Building a superpotential for a Woods–Saxon well, one function at a time

In the continuum in three dimensions, H = −21∇² + V(r), in MeV and fm, with V(r) = −50/(1 + e^((r − 5.5)/0.5)). Bound the lowest level E with ℓ = 2 and with ℓ = 4 by factorizing H. Errors are relative to the binding energy.

Bounds are rounded outwards (lower ones down, upper ones up). Errors come from the printed numbers, unless stated otherwise.

For ℓ = 2 and any φ(r), let A = d/dr − 3/r + φ. On reduced radial functions H = 21A†A + L, where L = V + 21(φ′ + 6φ/r − φ²), so E ≥ inf L (Barta), as A†A ≥ 0. If the solution of Au = 0 has a finite norm and energy, it gives the upper bound ⟨L⟩. Maximizing inf L is a convex problem. Of 27 candidate terms, each step adds the one that does best and can be rounded and proved in interval arithmetic, with near ties going to the shorter formula. A few of the others, picked by rank, are compared with it, using unrounded and uncertified optima. The tables give each step's bounds, L at a few radii, and the time to round and prove the lower bound. Errors are measured from the middle of the node count's interval.

1. Alone, r/(100 + r²) leaves an error of 17%. Using r e^(−0.01r²) instead would make it about the same, and using r/√(25 + r²) instead would make it 1.1 times as large. With φ = 22r/(100 + r²), L = −50/(1 + e^(2r − 11)) + 3234/(100 + r²) − 11088r²/(100 + r²)² ≥ −33.2, tightest at r ≈ 4.2. Here u = r³ (100 + r²)⁻¹¹.
2. Adding r e^(−0.04r²) removes 35% of the error. That gain would be 95% as large with r/(25 + r²), under 1% with 1/√r and under 1% with a constant. With φ = 30r/(100 + r²) − 0.16r e^(−0.04r²), L = −23.52e^(−0.04r²) + 0.2688r²e^(−0.04r²) − 50/(1 + e^(2r − 11)) − 0.5376r²e^(−0.08r²) + 4410/(100 + r²) + 201.6r²e^(−0.04r²)/(100 + r²) − 20160r²/(100 + r²)² ≥ −31.5, tightest at r ≈ 4.1. Here u = r³ (100 + r²)⁻¹⁵ exp(−2e^(−0.04r²)).
3. Adding r e^(−0.01r²) removes 25% of the error. That gain would be 69% as large with r/√(100 + r²), under 1% with 1/√r and under 1% with a constant. The term r/(100 + r²) drops out. With φ = −0.28r e^(−0.04r²) + 0.412r e^(−0.01r²), L = 60.564e^(−0.01r²) − 0.17304r²e^(−0.01r²) − 3.564624r²e^(−0.02r²) − 41.16e^(−0.04r²) + 0.4704r²e^(−0.04r²) + 4.84512r²e^(−0.05r²) − 50/(1 + e^(2r − 11)) − 1.6464r²e^(−0.08r²) ≥ −30.7, tightest at r ≈ 0 and 4.4.

A validated node count gives −28.35 < E < −28.34.
step | lower | error | upper | error | L(2) | L(2.9) | L(3.9) | L(4.9) | L(6) | time
1 | −33.2 | 17% | −26.5 | 6.5% | −23.0 | −27.8 | −32.7 | −29.7 | −11.2 | 40 ms
2 | −31.5 | 11% | −27.0 | 4.7% | −29.1 | −29.8 | −31.4 | −27.8 | −12.0 | 0.1 s
3 | −30.7 | 8.3% | u ∉ L² | – | −28.0 | −27.6 | −29.8 | −29.2 | −18.2 | 0.1 s

Refitting without one term multiplies the final unrounded error by 2.2 (r e^(−0.04r²)) and 3.9 (r e^(−0.01r²)).

For ℓ = 4, L = V + 21(φ′ + 10φ/r − φ²).

1. Alone, r/(25 + r²) leaves an error of 90%. Using r e^(−0.2r) instead would make it about the same, and using r/√(1 + r²) instead would make it 1.1 times as large. With φ = 11r/(25 + r²), L = −50/(1 + e^(2r − 11)) + 2541/(25 + r²) − 3003r²/(25 + r²)² ≥ −17.69, tightest at r ≈ 4.6. Here u = r⁵ (25 + r²)^(−11/2).
2. Adding r e^(−0.04r²) removes 32% of the error. That gain would be 48% as large with r/(400 + r²). With φ = 18.8r/(25 + r²) − 0.4r e^(−0.04r²), L = −92.4e^(−0.04r²) + 0.672r²e^(−0.04r²) − 50/(1 + e^(2r − 11)) − 3.36r²e^(−0.08r²) + 4342.8/(25 + r²) + 315.84r²e^(−0.04r²)/(25 + r²) − 8211.84r²/(25 + r²)² ≥ −15, tightest at r ≈ 4.5 and 11. Here u = r⁵ (25 + r²)^(−9.4) exp(−5e^(−0.04r²)).
3. Adding r e^(−0.2r) removes 17% of the error. That gain would be 85% as large with r e^(−0.0025r²). With φ = −26r/(25 + r²) − 0.6r e^(−0.04r²) + 2.62r e^(−0.2r), φ′ = 26(5 + r)(r − 5)/(25 + r²)² + (0.048r² − 0.6)e^(−0.04r²) + 0.524(5 − r)e^(−0.2r) and L ≥ −14.03, tightest at r ≈ 4.4 and 9.5.

A validated node count gives −9.299 < E < −9.298.
step | lower | error | upper | error | L(2) | L(3.6) | L(4.5) | L(5.5) | L(8) | time
1 | −17.69 | 90% | −6.51 | 30% | 23.38 | −8.98 | −17.58 | −8.77 | 3.95 | 40 ms
2 | −15 | 61% | −8.47 | 8.9% | 11.66 | −9.42 | −14.92 | −6.74 | −5.43 | 0.1 s
3 | −14.03 | 51% | u ∉ L² | – | 14.21 | −11.53 | −13.90 | −5.29 | −9.05 | 0.2 s

At step 3 the dual optimum (uncertified), the lowest-energy distribution that these terms can't rule out, puts probabilities 0.868, 0.117 and 0.015 at r ≈ 4.45, 9.49 and 29.6. Its ⟨r⟩ ≈ 5.42 and ⟨V⟩ ≈ −38.7 compare with the true 4.59 and −38.5.

These factorizations alone put the excitation energy between 12.9 and 22.3.